Closed-walk bounds for the Kitaev model on a modulated honeycomb lattice, K = (3, 1, 2, 1)

Spins 1/2, with their three Pauli matrices Γ, sit on an infinite honeycomb lattice with a periodic pattern of couplings. Its 2D cell has eight sites (A1 to A4, B1 to B4), and B4(0,−1) is B4 shifted by (0,−1) cells. Each cell's twelve bonds form four symmetry classes:
class 1, K₁ = 3: A1–A2, A3–A4 (making dimers)
class 2, K₂ = 1: A1–B4(0,−1), A2–B1, A3–B3, A4–B2(0,1) (making dimers)
class 3, K₃ = 2: B1–B4, B2–B3 (making dimers)
class 4, K₄ = 1: A1–B2, A2–B3(−1,0), A3–B1, A4–B4(1,0) (making dimers)
A site uses a different Γ for each of its bonds in H = Σ K ΓᵢΓⱼ. Bound the ground-state energy per site, e, without assuming a flux sector.

Bounds are rounded outwards (lower ones down, upper ones up), and any percentage after “over” down. Gaps come from the printed bounds.

Kitaev's mapping turns H into free Majorana fermions with conserved bond signs uᵢⱼ = −uⱼᵢ = ±1. For the best signs, e = −⟨|ε|⟩/2, averaged over the eigenvalues ε of Mᵢⱼ = iKuᵢⱼ. Row sums show |ε| ≤ 5. The moments μₙ = ⟨εⁿ⟩ count closed walks, and odd loops cancel against their reverses. Let w₁, w₂, w₃, w₄, w₅ be the mean product of iu around these loops, from −1 (π flux) to 1:
w₁: A1–A2–B1–A3–B3–B2, four hexagons a cell
w₂: A1–A2–B3(−1,0)–A3(−1,0)–A4(−1,0)–B4–B1–A3–B3–B2, four decagons a cell
w₃: A1–A2–B1–B4–A1(0,1)–B2(0,1)–A4–A3–B3–B2, four decagons a cell
w₄: A1–A2–B1–A3–B3–A2(1,0)–A1(1,0)–B4(1,−1)–A4(0,−1)–B2, two decagons a cell
w₅: A1–B2–B3–A3–B1–A2–B3(−1,0)–B2(−1,0)–A4(−1,−1)–B4(0,−1), two decagons a cell
With ΣK² = 11 at A1 and 6 at B1,
  μ₂ = 17/2
  μ₄ = 213/2
  μ₆ = 3053/2 + 36w₁
  μ₈ = 46309/2 + 1632w₁
  μ₁₀ = 725937/2 + 49140w₁ + 360w₂ + 360w₃ + 45w₄ + 20w₅

Cauchy–Schwarz gives e ≥ −√μ₂/2 ≥ −1.4578. An even polynomial that touches t = |ε| from above at 2 and 4 uses more:
  2816 + 1200t² − 48t⁴ + t⁶ − 3456t = (t − 2)²(t − 4)²(44 + 12t + t²) ≥ 0.
Averaging gives 3456⟨|ε|⟩ ≤ 18861/2 + 36w₁, which is at most 18933/2, at w₁ = 1. So e ≥ −6311/4608 > −1.3696.

For a trial sector, take u = 1 along each bond as listed, but −1 on A3–A4, A1–B4(0,−1) and A2–B3(−1,0), repeated in every cell. Then w₁ = 1, w₂ = 1, w₃ = 1, w₄ = 1 and w₅ = 1, and this sector has μ₄ = 213/2 and μ₆ = 3125/2. Hölder's inequality gives e ≤ −√(μ₂³/μ₄)/2 ≤ −1.2006, and polynomials under |ε| of degree 8, 12, 16 and 60 give −1.3075, −1.3385, −1.3449 and −1.3538. An uncertified band sum is −1.3539.

Any even polynomial above |ε| on [0, 5] bounds e from below once every loop is given its worst flux. A linear program picks one of each degree, and Sturm's theorem checks it. The last two columns describe the uncertified optimum, and like the gap they use the loop relations.
degree | loop types | e ≥ | with loop relations | relative gap to −1.3538 | touches at t | w₁, w₂, w₃, w₄
2 | 0 | −1.4578 | −1.4578 | 7.7% | 2.9 | –
4 | 0 | −1.4051 | −1.4051 | 3.8% | 2.5, 5.0 | –
6 | 1 | −1.3693 | −1.3693 | 1.1% | 1.9, 3.9 | 1
8 | 1 | −1.3640 | −1.3640 | 0.75% | 1.8, 3.8, 5.0 | 1
10 | 5 | −1.3593 | −1.3593 | 0.41% | 1.6, 3.2, 4.3 | 1, 1, 1, 1
12 | 7 | −1.3583 | −1.3582 | 0.33% | 1.5, 3.0, 4.1, 5.0 | 1, 1, 1, 1
14 | 24 | −1.3562 | −1.3562 | 0.18% | 1.3, 2.4, 3.6, 4.4 | 1, 1, 1, 1
16 | 45 | −1.3558 | −1.3556 | 0.13% | 1.2, 2.2, 3.5, 4.3, 5.0 | 1, 1, 1, 1
18 | 147 | −1.3550 | −1.3548 | 0.074% | 1.0, 2.0, 3.3, 4.0, 4.4 | 1, 1, 1, 1
Two loops of type 1 merge into one of type 5, whose sign is their product. That relation requires 2w₁ − w₅ ≤ 1. Without the relations, the optimum at degree 12 has w₁ = 1 and w₅ = −1, which makes the left side 3.

The best lower bound is the table's entry for degree 18 with loop relations, from a separate polynomial that isn't printed. So −1.3548 ≤ e ≤ −1.3538. At degree 18 with the loop relations, w₁ ≤ 0.54 would force e ≥ −1.3537, so over 77% of those hexagons have zero flux; and w₂ ≤ 0.29 would force e ≥ −1.3537, so over 64% of those decagons have zero flux; and w₃ ≤ 0.29 would force e ≥ −1.3537, so over 64% of those decagons have zero flux. Only w₁, w₂ and w₃ were tested in this way.